Grand potential of free fermions on the dice lattice at T = 1/2

The infinite dice lattice has sites A, B and C in each cell (r₁,r₂). The bonds are A–B, A–B(−1,0), A–B(0,−1), B–C, B–C(−1,0), B–C(0,−1) and their translates, where a bare letter means cell 0. Spinless fermions hop with the one-particle matrix h, whose elements are −1 on every bond, with site energies −1 on A, C and 1 on B measured from the chemical potential. With Boltzmann's constant 1, bound W = −1/6 − T ln 2 − Ω, where Ω is the grand potential per site.

Bounds are rounded outwards (lower ones down, upper ones up), and the gaps between them come from the printed numbers.

Over h's eigenvalues ε, Ω = ⟨ε⟩/2 − T⟨ln 2cosh(ε/2T)⟩. So W is the mean of g(x) = (1/2) ln cosh(√x) over the spectrum of x = h². As a sum of T ln(1 + x/ν²) over Matsubara frequencies ν, g has derivatives of alternating sign. The absolute entries of h map the site weights (2, 3, 2) to (11, 15, 11), at most 11/2 times as much, so x ≤ 121/4. The site energies anticommute with the hopping, so x ≥ 1.

Summing the squares in a row of hᵏ gives the diagonal of h²ᵏ.
At A and C, h²: 4×1² = 4; h⁴: 4² + 3×2² + 9×1² = 37; h⁶: 3×11² + 4×4² + 9×2² + 9×1² = 472; h⁸: 37² + 3×28² + 6×18² + 3×16² + 6×6² + 6×4² + 12×2² = 6793.
At B, h²: 7×1² = 7; h⁴: 7² + 6×2² = 73; h⁶: 6×11² + 7² + 6×4² + 18×2² = 943; h⁸: 73² + 6×36² + 6×8² + 6×4² = 13585.

For k = 0, 1, …, the moments mₖ = ⟨xᵏ⟩ begin 1, 5, 49, 629, 9057, 138725, 2208913, 36127061. The means of (121/4 − x)xᵏ begin 101/4, 409/4, 3413/4, 39881/4, 540997/4, 7950073/4. Those of (x − 1)xᵏ begin 4, 44, 580, 8428, 129668, 2070188, and with both factors 77, 751, 9117, 125279.

A Gauss, Radau or Lobatto rule replaces the spectrum by a few weighted nodes with the same moments up to order K, fixing none, one or both ends of x's range as nodes. The others are the roots of a polynomial that is orthogonal under the weight which vanishes at those ends. The rule integrates a Hermite interpolant of g, whose remainder has one sign, so rules with a node at 1 give lower bounds and the others upper bounds.
K = 1: Lobatto gives (101/117) g(1) + (16/117) g(121/4) ≈ 0.1872 + 0.3287, so W ≥ 0.515.
   Gauss gives g(5), so W ≤ 0.778.
K = 2: Radau gives (3/5) g(1) + (2/5) g(11) ≈ 0.130 + 0.525, so W ≥ 0.655.
   Radau gives 0.9637 g(409/101) + 0.03628 g(121/4) ≈ 0.6442 + 0.0872, so W ≤ 0.732.
K = 3: Lobatto gives 0.5625 g(1) + 0.42918 g(751/77) + 0.008318 g(121/4) ≈ 0.1220 + 0.5218 + 0.0200, so W ≥ 0.663.
   Gauss, from the roots of x² − 16x + 31, gives 0.7611 g(8 − √33) + 0.2389 g(8 + √33) ≈ 0.3262 + 0.3601, so W ≤ 0.687.
K = 4: Radau, from the roots of 3x² − 64x + 269, gives (6/13) g(1) + 0.391945 g((32 − √217)/3) + 0.146517 g((32 + √217)/3) ≈ 0.10010 + 0.33596 + 0.23838, so W ≥ 0.6744.
   Radau, from the roots of 22179x² − 329008x + 582845, gives 0.729124 g(2.05667) + 0.268627 g(12.7775) + 0.00224941 g(121/4) ≈ 0.2903 + 0.3871 + 0.0054, so W ≤ 0.6828.
K = 5: Lobatto, from the roots of 17251x² − 349952x + 1370605, gives 0.4462 g(1) + 0.38755 g(5.3026) + 0.16583 g(14.983) + 0.0004689 g(121/4) ≈ 0.0968 + 0.3138 + 0.2635 + 0.0011, so W ≥ 0.6752.
   Gauss, from the roots of 3x³ − 78x² + 509x − 610, gives 0.60705 g(1.5406) + 0.28482 g(8.0368) + 0.10813 g(16.423) ≈ 0.19070 + 0.30550 + 0.18164, so W ≤ 0.6779.
K = 6: Radau, from the roots of 22x³ − 699x² + 6442x − 15861, gives (254/631) g(1) + 0.33743 g(3.9323) + 0.184062 g(10.690) + 0.0759687 g(17.150) ≈ 0.0873 + 0.2208 + 0.2372 + 0.1310, so W ≥ 0.6763.
   Radau, from the roots of 1693075x³ − 42142128x² + 259402381x − 294911040, gives 0.58489 g(1.4651) + 0.291814 g(7.4352) + 0.123161 g(15.991) + 0.000131240 g(121/4) ≈ 0.17616 + 0.29734 + 0.20359 + 0.00032, so W ≤ 0.6775.

Gaps are relative to the last row's midpoint, W ≈ 0.677, and some odd K are skipped.
K | W ≥ | W ≤ | gap/W
6 | 0.6763 | 0.6775 | 0.18%
7 | 0.67641 | 0.67674 | 0.049%
8 | 0.67653 | 0.67669 | 0.024%
10 | 0.676564 | 0.676584 | 0.0030%
12 | 0.6765686 | 0.6765714 | 0.00041%
14 | 0.67656922 | 0.67656963 | 6.1×10⁻⁵%
These rules and 20 exact moments took 0.1 s. The high-temperature series begins 5/4 − 49/24 + 629/90 − 51323/1680 ≈ −24.35, with growing terms. At K = 8, knowing only x ≤ 121/2 gives W ≤ 0.67671, and having no ceiling W ≤ 0.67674, which multiply the gap by 1.1 and 1.3. A floor of 0 in place of 1 gives W ≥ 0.67635, which multiplies it by 2.1.

Now reverse the hopping's sign on the B–C(−1,0) bonds.
At A and C, h²: 4×1² = 4; h⁴: 4² + 2² + 9×1² = 29; h⁶: 2×9² + 7² + 4² + 5×2² + 9×1² = 256.
At B, h²: 7×1² = 7; h⁴: 7² + 2×2² = 57; h⁶: 4×9² + 3×7² + 10×2² = 511.
The moments become 1, 5, 115/3, 341, 3233, 95215/3, …, first differing at m₂. With the same K for both models, it takes K = 3 to prove that this lowers Ω, by W ≥ 0.700 against the old bound, W ≤ 0.687.